Weighted cluster bounds for the Hubbard model on a chain with four-rings, pentagons and three sites per cell at n = 4/3

Spin-½ electrons move on an infinite one-dimensional lattice with sites A, B and C in each cell. Each cell's bonds, with the far end's cell offset in brackets, are of four types:
  α: A–C
  β: B–C, A–B(1)
  γ: B–B(1)
  δ: C–A(1)
Coordination numbers are 3 for A and C, and 4 for B.

  H = −Σ_bonds t T_ij + Σ_sites U d_i,

with T_ij = Σ_σ (c†_iσ c_jσ + h.c.), n_i = n_i↑ + n_i↓ and d_i = n_i↑ n_i↓. Here t = 1 and U = 2. There are n = 4/3 electrons per site, or 4 per cell, and e is the ground-state energy per site. How well do clusters of 2 to 8 sites, and stars, bound e from below?

Bounds are rounded outwards (lower ones down, upper ones up), and levels are rounded down unless marked “about”. Unless stated otherwise, gaps and percentages come from the printed numbers.

Single bonds. Sharing each site's terms equally among its bonds writes H − μ Σ n_i, with μ = 4.5, as a sum of two-site operators h.
  α, 1 per cell (1 = A, 2 = C): h = −T_12 + (2/3)(d_1 + d_2) − 1.5(n_1 + n_2). With N = 0 to 4 electrons the lowest levels are 0, −2.5, −8/3 − (1/3)√37 ≥ −4.6943, −29/6 and −14/3.
  β, 2 per cell (1 = B, 2 = C): h = −T_12 + 0.5 d_1 + (2/3) d_2 − 1.125 n_1 − 1.5 n_2. The levels are 0, −1.3125 − 0.0625√265 ≥ −2.3300, −4.3703, −161/48 − (1/48)√2329 ≥ −4.3596 and −49/12.
  γ, 1 per cell (1 = B, 2 = B): h = −T_12 + 0.5(d_1 + d_2) − 1.125(n_1 + n_2). The levels are 0, −2.125, −2 − 0.25√65 ≥ −4.0156, −3.875 and −3.5.
  δ, 1 per cell (1 = C, 2 = A): the same h as α.
A cell has ⟨Σ n_i⟩ = 4, so e ≥ [−4.8334 + 2 × (−4.3703) − 4.0156 − 4.8334 + 4.5 × 4]/3 ≥ −1.4744.

Stars. Give each site its own terms, with μ = 2, and half of each of its bonds. Its neighbours then enter through a single orbital 2, with hopping ½√(Σt²).
  A and C: Σt² = 3 × 1², so h = −√0.75 T_12 + 2 d_1 − 2 n_1, with lowest levels 0, −1 − 0.5√7 ≥ −2.3229, −3.4606, −2 − 0.5√3 ≥ −2.8661 and −2 for N = 0 to 4.
  B: Σt² = 4 × 1², so h = −T_12 + 2 d_1 − 2 n_1, with lowest levels 0, −1 − √2 ≥ −2.4143, −3.7093, −3 and −2 for N = 0 to 4.
So e ≥ [2 × (−3.4606) − 3.7093 + 2 × 4]/3 ≥ −0.8769.

Upper bounds come from trial states. Uncorrelated sites, filled at random so as to minimize just the on-site terms, have energy 2/3. A Hartree–Fock state with no appreciable local spins and about equal densities on equivalent sites gives e ≤ −0.6370. Matrix-product states of bond dimension 16 and 40 give e ≤ −0.6691 and −0.6699. A gap is the distance from a lower bound to −0.6699, relative to the energy 2/3 + 0.6699 ≈ 1.3366 gained over the uncorrelated sites.

Anderson's clusters. Averaging a ground state over the lattice's symmetries keeps its energy and gives equivalent terms equal means. The equivalent sites are A ~ C. So if a cluster operator h has the same total coefficient, for each type of term, as one cell of H − μ Σ n_i, then 3e − 4μ = ⟨h⟩, which is at least the lowest level λ of h over all sectors of particle number and Sᶻ. Each bound has its own best μ, and a cluster's means refer to a mixture of the lowest states of h with the right density. Several clusters (I, II, …) may share h, and then their λ add. In equal sharing, each of them counts once for every symmetric copy that it has per cell. The table gives the lower bound on e when each total is shared equally, and when the shares are optimized. Sites are named by position, so B1 is site B of cell 1.
row | sites | shape | bonds | largest sector | equal weights | optimized | gap | seconds
(a) | A0 B0 C0; A0 B0 B1; A0 C0 A1 | path; path; path | 1α 1β; 1β 1γ; 1α 1δ | 9 | −1.5266 | −1.3610 | 52% | 0.2
(b) | A0 C0 A1; A0 B0 B1 | path; path | 1α 1δ; 1β 1γ | 9 | −1.5322 | −1.3613 | 52% | 0.1
(c) | A0 B0 C0 B1; A0 C0 A1 B1 | 4-ring; path | 1α 2β 1γ; 1α 1β 1δ | 36 | −1.1478 | −0.9561 | 21% | 0.2
(d) | A0 B0 C0 A1; A0 B0 B1 C1 | star; star | 1α 1β 1δ; 2β 1γ | 36 | −1.1091 | −0.9957 | 24% | 0.2
(e) | A0 B0 C0 A1 B1 | 4-ring, one dangling site | 1α 2β 1γ 1δ | 100 | −0.8605 | −0.7919 | 9.1% | 0.2
(f) | A0 B0 C0 A1 B1 C1 | 4-ring, two 5-rings | 2α 3β 1γ 1δ | 400 | −0.9675 | −0.7851 | 8.6% | 0.7
(g) | C0 A1 B1 C1 A2 B2 | 4-ring, two dangling sites | 1α 2β 1γ 2δ | 400 | −0.8040 | −0.7702 | 7.5% | 0.3
(h) | A0 B0 C0 A1 B1 C1 B2 | two 4-rings, four 5-rings | 2α 4β 2γ 1δ | 1225 | −0.7979 | −0.7537 | 6.3% | 1
(i) | A0 C0 A1 B1 C1 A2 B2 C2 | 4-ring, four 5-rings | 3α 4β 1γ 2δ | 4900 | −0.8229 | −0.7365 | 5.0% | 11
With equal weights (f) and (i) each lose to some smaller cluster. Optimized, (e) with 5 sites beats every equal-weight row. At equal size, optimized (g) beats (f) despite having fewer bonds.

Number the sites as listed, from 1. Row (a) has bonds α 13, β 23 in I, β 13, γ 23 in II and α 12, δ 23 in III. Its optimized weights, at μ = 3.87, round to
  h on I = −0.88 T_13 − 0.11 T_23 + 0.67 d_1 + 0.79 d_3 − 0.24 d_2 − 1.29 n_1 − 1.48 n_3 + 0.11 n_2.
  h on II = −1.89 T_13 − T_23 + 1.17 d_1 + 0.07 d_2 + 2.17 d_3 − 1.98 n_1 − 0.32 n_2 − 3.66 n_3.
  h on III = −0.12 T_12 − T_23 − 0.26 d_1 + 0.88 d_2 + 0.75 d_3 + 0.12 n_1 − 1.66 n_2 − 1.45 n_3.
With 0, 1, 2, … electrons the lowest levels are about 0.00, −2.27, −4.21, −4.337, −4.342, −4.341, −4.10 on I; 0.00, −5.04, −9.11, −9.81, −10.331, −9.62, −8.51 on II; 0.00, −2.56, −4.75, −4.885, −4.890, −4.888, −4.61 on III. The proved minima give e ≥ [−4.3417 − 10.3308 − 4.8904 + 3.87 × 4]/3 ≥ −1.3610.

Row (f) has bonds α 13 46, β 15 23 56, γ 25, δ 34. Its optimized weights, at μ = 2.18, round to
  h = −T_13 − 0.73 T_15 − 1.21 T_23 − 0.06 T_56 − T_25 − T_34 + 1.2 d_1 + 2.67 d_3 + 0.17 d_4 − 0.04 d_6 + 1.15 d_2 + 0.85 d_5 − 0.76 n_1 − 3 n_3 − 0.61 n_4 + 0.01 n_6 − 1.1 n_2 − 1.08 n_5.
The levels are about 0.00, −4.19, −7.50, −9.04, −10.32, −10.97, −11.051, −11.074, −11.078, −11.071, −10.96, −9.17, −7.08. The proved minimum gives e ≥ [−11.0779 + 2.18 × 4]/3 ≥ −0.7860. A separate certificate, not shown, has less rounded coefficients, and its own minimum over all particle numbers gives −0.7851.

Row (g) has bonds α 24, β 26 34, γ 36, δ 12 45. Its optimized weights, at μ = 2.17, round to
  h = −T_24 − 2(T_26 + T_34)/2 − T_36 − (T_12 + T_45)/2 + 0.1(d_1 + d_5)/2 + 3.9(d_2 + d_4)/2 + 2(d_3 + d_6)/2 − 0.47(n_1 + n_5)/2 − 3.87(n_2 + n_4)/2 − 2.17(n_3 + n_6)/2.
The levels are about 0.00, −3.65, −6.92, −8.25, −9.46, −10.22, −10.948, −10.986, −10.990, −10.91, −10.79, −9.05, −7.02. The proved minimum gives e ≥ [−10.9905 + 2.17 × 4]/3 ≥ −0.7702.

Row (h) has bonds α 13 46, β 15 23 47 56, γ 25 57, δ 34. In its certificate, at μ = 2.05, h is the sum over rows of the coefficient times the average of the operators.
operators | equal share | mean at equal shares (uncertified) | optimized coefficient, rounded
T_ij on β bonds, total −2:
  T_15, T_56 | 1/2 | 0.91 | −1.02
  T_23, T_47 | 1/2 | 0.84 | −0.98
d_i on A and C, total 4:
  d_1, d_6 | 1/2 | 0.48 | 1.02
  d_3, d_4 | 1/2 | 0.32 | 2.98
d_i on B, total 2:
  d_2, d_7 | 2/3 | 0.49 | 0.81
  d_5 | 1/3 | 0.34 | 1.19
n_i on A and C, total −4.1:
  n_1, n_6 | 1/2 | 1.45 | −0.74
  n_3, n_4 | 1/2 | 1.19 | −3.36
n_i on B, total −2.05:
  n_2, n_7 | 2/3 | 1.44 | −0.66
  n_5 | 1/3 | 1.21 | −1.39
The terms that leave no choice add −(T_13 + T_46)/2 − (T_25 + T_57)/2 − T_34.
The levels are about 0.00, −2.93, −5.49, −7.22, −8.48, −9.28, −10.00, −10.23, −10.460, −10.461, −10.460, −9.56, −8.65, −7.54, −6.30. The proved minimum gives e ≥ [−10.4611 + 2.05 × 4]/3 = −0.7537. Equal weights let ⟨n_1⟩ exceed ⟨n_3⟩ by 0.26, and the optimum brings both to about 1.32.

Reweighting (h) gains 0.0442, or 35% of its gap at equal weights. By the unrounded bounds of separate runs, reweighting only n_i gives 85% of that gain, only d_i gives 58% and only T_ij gives 1%. Reweighting all but n_i gives 59%, all but d_i gives 86% and all but T_ij gives over 99%.

The gap 0.0838 of (h) splits among the terms of H by the difference of their uncertified means:
term | coefficient per site | mean in the bound | in the best trial state | part of the gap
T_ij on α bonds | −1/3 | 0.9213 | 1.0007 | −0.026
T_ij on β bonds | −2/3 | 0.9029 | 0.8734 | 0.020
T_ij on γ bonds | −1/3 | 0.8665 | 0.7727 | 0.031
T_ij on δ bonds | −1/3 | 1.1425 | 0.9661 | 0.059
d_i on A and C | 4/3 | 0.3999 | 0.4114 | 0.015
d_i on B | 2/3 | 0.4378 | 0.4155 | −0.015

Result: −0.7365 ≤ e ≤ −0.6699, a gap of 5.0%. The lower bound comes from row (i), by a separate certificate that is not shown. The best mean-field energy found, −0.6370, is too high by 0.0329 to 0.0995.